CH₃ torsion in 3-methyl-1H-pyrazole: the A–E splitting

The CH₃ group of 3-methyl-1H-pyrazole (SMILES Cc1cc[nH]n1) turns about its C–C bond. In cm⁻¹, on 2π-periodic functions,

H = −5.58 d²/dφ² + V, V = 104(1 − cos 3φ)/2 − 7(1 − cos 6φ)/2.

V was fitted to MP2/def2-TZVP energies along a relaxed scan, and F = 5.58 comes from the reduced moment of inertia; the rounded numbers define H.

H mixes the waves exp(imφ) only within a class of m modulo 3. Let E_A and E_E be the lowest levels for m ≡ 0 and m ≡ 1, and bound δ = E_E − E_A. All claims are about this model, not about experiment.

Bounds, including derived ones, are rounded outwards (lower ones down, upper ones up). Widths, ratios and the difference of two Ritz values come from the printed numbers.

With c = cos 3φ, V = 45 − 52c + 7c² ≥ 0. The positive function exp(bc) has local energy Hψ/ψ = V + 50.22(bc − b²(1 − c²)). At b = 0.52 that is 31.42051 − 25.8856c + 20.57949c², least at c = 0.629, so by Barta's inequality both levels are at least 23.28.

In plane waves the diagonal is 5.58m² + 48.5, and m is coupled to m ± 3 by −26 and to m ± 6 by 1.75. For E_E keep the 3 waves m = −2, 1, 4, whose diagonal entries are 70.82, 54.08, 137.78. The lowest eigenvector of this block is about (0.533, 0.824, 0.192), and gives E_E ≤ 31.22.

Since V ≥ 0 and E_E ≤ 31.3, on the omitted waves H − E_E is at least the diagonal matrix 5.58m² − 31.3, which is 108.2 at m = −5, 242.12 at m = 7, 325.82 at m = −8 and 526.7 at m = 10, and larger beyond. Eliminating them (a Schur complement) therefore takes at most Σₘ H_am H_mb/(5.58m² − 31.3) from the block, as a matrix in a and b. The corners lose 26²/108.2 + 1.75²/325.82 = 6.2571 at m = −2 and 26²/242.12 + 1.75²/526.7 = 2.7978 at m = 4; the off-diagonal entries beside them lose −0.421 and −0.188, and the diagonal loses 0.0410 at m = 1. With 29.60 subtracted from its diagonal, the lowered block has the positive pivots 34.96, 5.725, 0.17. So E_E ≥ 29.60.

Keeping more waves of least |m| in each class gives:

waves | E_A | E_E | δ | width/final δ | time
1 | [−738, 49] | ≤ 54.1 | no bound | – | 2 ms
3 | [28.881, 29.461] | [29.60, 31.22] | [0.1, 2.4] | 2.1 | 10 ms
5 | [29.01485, 29.01518] | [30.1311, 30.1355] | [1.1159, 1.1207] | 0.0043 | 20 ms
7 | [29.014887, 29.014893] | [30.131711, 30.131719] | [1.116818, 1.116832] | 1.3×10⁻⁵ | 30 ms

With 1 wave the omitted floor, 22.32 at |m| = 2, is not above the rounded upper bound 54.1, so E_E has no Schur bound. Barta's bound misses E_A by 5.7, or 5.1 times δ, and the Schur bound overtakes it with 3 waves. The two levels' brackets separate with 3 waves. The difference of two Ritz values is no bound: with 1 wave it is 5.1. For 3-methyl-1H-pyrazole the splitting is 33.481 to 33.482 GHz, 0.200 of the free rotor's value 5.58 cm⁻¹.

Changing one thing at a time:

change | waves | E_A | δ | lower end/1.116818
CD₃ (F = 2.95) | 9 | [21.968, 21.969] | [0.1270, 0.1271] | 0.114
CT₃ (F = 2.08) | 9 | [18.612, 18.613] | [0.02780, 0.02781] | 0.0249
cos 6φ term dropped | 7 | [31.894, 31.895] | [1.06236, 1.06242] | 0.951
coefficient 104 lowered to 88 | 7 | [25.710, 25.711] | [1.507, 1.508] | 1.35
coefficient 104 raised to 120 | 7 | [32.014, 32.015] | [0.8331, 0.8332] | 0.746

Without the term in cos 6φ H is Mathieu's operator with q = 104/50.22 ≈ 2.07089. The deep-well formula 301.32·√(2/π)·q^(3/4)·exp(−4√q) gives 1.313, which is 1.24 times the certified 1.06236.

Gaps and ratios use the printed bounds unless stated. Intermediate decimals and uncertified values are each rounded from full precision. The final splitting is the row with 7 waves.